Adding strictly correlated electrons to 5 sites of a triangular lattice

A finite lattice model has any number of electrons, at most one per site. Along two unit vectors at 60°, the sites are A (0,0), B (1,0), C (3,0), D (4,0), E (3,1):

  A B   C D
         E

The gate-screened pair energy 200(1/r − 1/√(r² + 16)) is rounded to w = 151, 55, 34, 27, 18, 15 at squared distances r² = 1, 4, 7, 9, 13, 16. For 0 ≤ x ≤ 0.9 the mean occupations are ρ = A x, B 0.1 + x, C 0.6, D 0.8, E 0.9. A plan is a mixture of configurations (lists of occupied sites) with these means, and V(x) is the least mean repulsion of any plan.

The pair energies are
    B  C   D   E
A 151 27  15  18
B     55  27  34
C        151 151
D            151

Lower bounds. For a potential u on the sites, let c be the least of repulsion minus summed u over the 32 configurations. Averaging over a plan gives V(x) ≥ c + Σ u_i ρ_i(x), a line of slope u_A + u_B. Each u below is optimal at the stated x, and a configuration that attains c is in brackets.
1. At x = 0, u = (33, 61, 302, 302, 302) has c = 184 − 637 = −453 (ADE) and Σuρ = 700.7 + 94x, so V ≥ 247.7 + 94x.
2. At x = 0.9, u = (211, 267, 384, 344, 354) has c = 780 − 1560 = −780 (ABCDE) and Σuρ = 850.9 + 478x, so V ≥ 70.9 + 478x.
3. Lines 1 and 2 cross at x ≈ 0.46, where u = (184, 228, 345, 317, 324) has c = 396 − 1053 = −657 (ABDE) and Σuρ = 775 + 412x, so V ≥ 118 + 412x.
4. Lines 1 and 3 cross at x ≈ 0.41, where u = (60, 104, 345, 317, 324) has c = 513 − 1046 = −533 (ACDE) and Σuρ = 762.6 + 164x, so V ≥ 229.6 + 164x.
5. Lines 2 and 3 cross at x ≈ 0.71, where u = (196, 252, 369, 329, 339) has c = 426 − 1146 = −720 (ABCD) and Σuρ = 814.9 + 448x, so V ≥ 94.9 + 448x.
6. Lines 1 and 4 cross at x ≈ 0.26, where u = (45, 73, 314, 302, 305) has c = 193 − 661 = −468 (ACD) and Σuρ = 711.8 + 118x, so V ≥ 243.8 + 118x.
7. Lines 3 and 5 cross at x ≈ 0.64, where u = (184, 240, 357, 329, 336) has c = 396 − 1089 = −693 (ABDE) and Σuρ = 803.8 + 424x, so V ≥ 110.8 + 424x.
8. Lines 1 and 6 cross at x ≈ 0.16, where u = (42, 70, 311, 302, 302) has c = 193 − 655 = −462 (ACD) and Σuρ = 707 + 112x, so V ≥ 245 + 112x.
9. Lines 4 and 6 cross at x ≈ 0.31, where u = (60, 100, 341, 317, 320) has c = 513 − 1038 = −525 (ACDE) and Σuρ = 756.2 + 160x, so V ≥ 231.2 + 160x.
10. Lines 5 and 7 cross at x ≈ 0.66, where u = (193, 249, 366, 329, 336) has c = 426 − 1137 = −711 (ABCD) and Σuρ = 810.1 + 442x, so V ≥ 99.1 + 442x.

Upper bounds. At both ends, and wherever the highest line changes, a plan attains it:
x = 0: 0.3 CDE + 0.3 DE + 0.2 CE + 0.1 BDE + 0.1 CD costs 0.3·453 + 0.3·151 + 0.2·151 + 0.1·212 + 0.1·151 = 247.7.
Lines 1 and 8, x = 2.7/18 = 0.15: 0.3 CDE + 0.25 BDE + 0.2 CE + 0.15 ADE + 0.1 CD costs 0.3·453 + 0.25·212 + 0.2·151 + 0.15·184 + 0.1·151 = 261.8.
Lines 8 and 6, x = 1.2/6 = 0.2: 0.3 BDE + 0.3 CDE + 0.2 CE + 0.1 ACD + 0.1 ADE costs 0.3·212 + 0.3·453 + 0.2·151 + 0.1·193 + 0.1·184 = 267.4.
Lines 6 and 9, x = 12.6/42 = 0.3: 0.4 BDE + 0.3 CDE + 0.2 ACE + 0.1 ACD costs 0.4·212 + 0.3·453 + 0.2·196 + 0.1·193 = 279.2.
Lines 9 and 4, x = 1.6/4 = 0.4: 0.4 BDE + 0.2 ACDE + 0.2 ACE + 0.1 BCD + 0.1 CDE costs 0.4·212 + 0.2·513 + 0.2·196 + 0.1·233 + 0.1·453 = 295.2.
Lines 4 and 3, x = 111.6/248 = 0.45: 0.4 BDE + 0.3 ACDE + 0.15 ACE + 0.1 BCD + 0.05 BCE costs 0.4·212 + 0.3·513 + 0.15·196 + 0.1·233 + 0.05·240 = 303.4.
Lines 3 and 7, x = 7.2/12 = 0.6: 0.3 ABDE + 0.3 ACDE + 0.2 BCE + 0.1 BCD + 0.1 BDE costs 0.3·396 + 0.3·513 + 0.2·240 + 0.1·233 + 0.1·212 = 365.2.
Lines 7 and 10, x = 11.7/18 = 0.65: 0.4 ABDE + 0.25 ACDE + 0.2 BCE + 0.1 BCD + 0.05 BCDE costs 0.4·396 + 0.25·513 + 0.2·240 + 0.1·233 + 0.05·569 = 386.4.
Lines 10 and 5, x = 4.2/6 = 0.7: 0.4 ABDE + 0.2 ACDE + 0.2 BCE + 0.1 ABCD + 0.1 BCDE costs 0.4·396 + 0.2·513 + 0.2·240 + 0.1·426 + 0.1·569 = 408.5.
Lines 5 and 2, x = 24/30 = 0.8: 0.4 ABDE + 0.2 ABCE + 0.2 BCDE + 0.1 ABCD + 0.1 ACDE costs 0.4·396 + 0.2·436 + 0.2·569 + 0.1·426 + 0.1·513 = 453.3.
x = 0.9: 0.4 ABDE + 0.2 ABCDE + 0.2 ABCE + 0.1 ABCD + 0.1 BCDE costs 0.4·396 + 0.2·780 + 0.2·436 + 0.1·426 + 0.1·569 = 501.1.
Mixing neighbouring plans attains it in between, so V is exact throughout. Its greatest sag below its end-to-end chord is 71, and relative to that the largest gap was 24% with 2 lines, 15% with 3, 3.6% with 4, 3.2% with 5, 0.70% with 6, 0.51% with 7 or 8 and 0.32% with 9.

At a kink two potentials are optimal, so their difference stops a combination of counts n from fluctuating:
x | slope | in every optimal plan
0.15 | 94 → 112 | n(ABC) = 1
0.2 | 112 → 118 | n(ABCE) = 2
0.3 | 118 → 160 | 9n(BC) + 5n(ADE) = 19
0.4 | 160 → 164 | n(BCE) = 2
0.45 | 164 → 412 | n(AB) = 1
0.6 | 412 → 424 | n(BCDE) = 3
0.65 | 424 → 442 | n(ABC) = 2
0.7 | 442 → 448 | n(ABCE) = 3
0.8 | 448 → 478 | n(ABCDE) = 4
For any bias b between 164 and 412, V(x) − bx is least at x = 0.45. Of the slope's overall rise of 384, the kinks where the total number is sharp carry 42 at x = 0.3 (three electrons) and 30 at x = 0.8 (four electrons).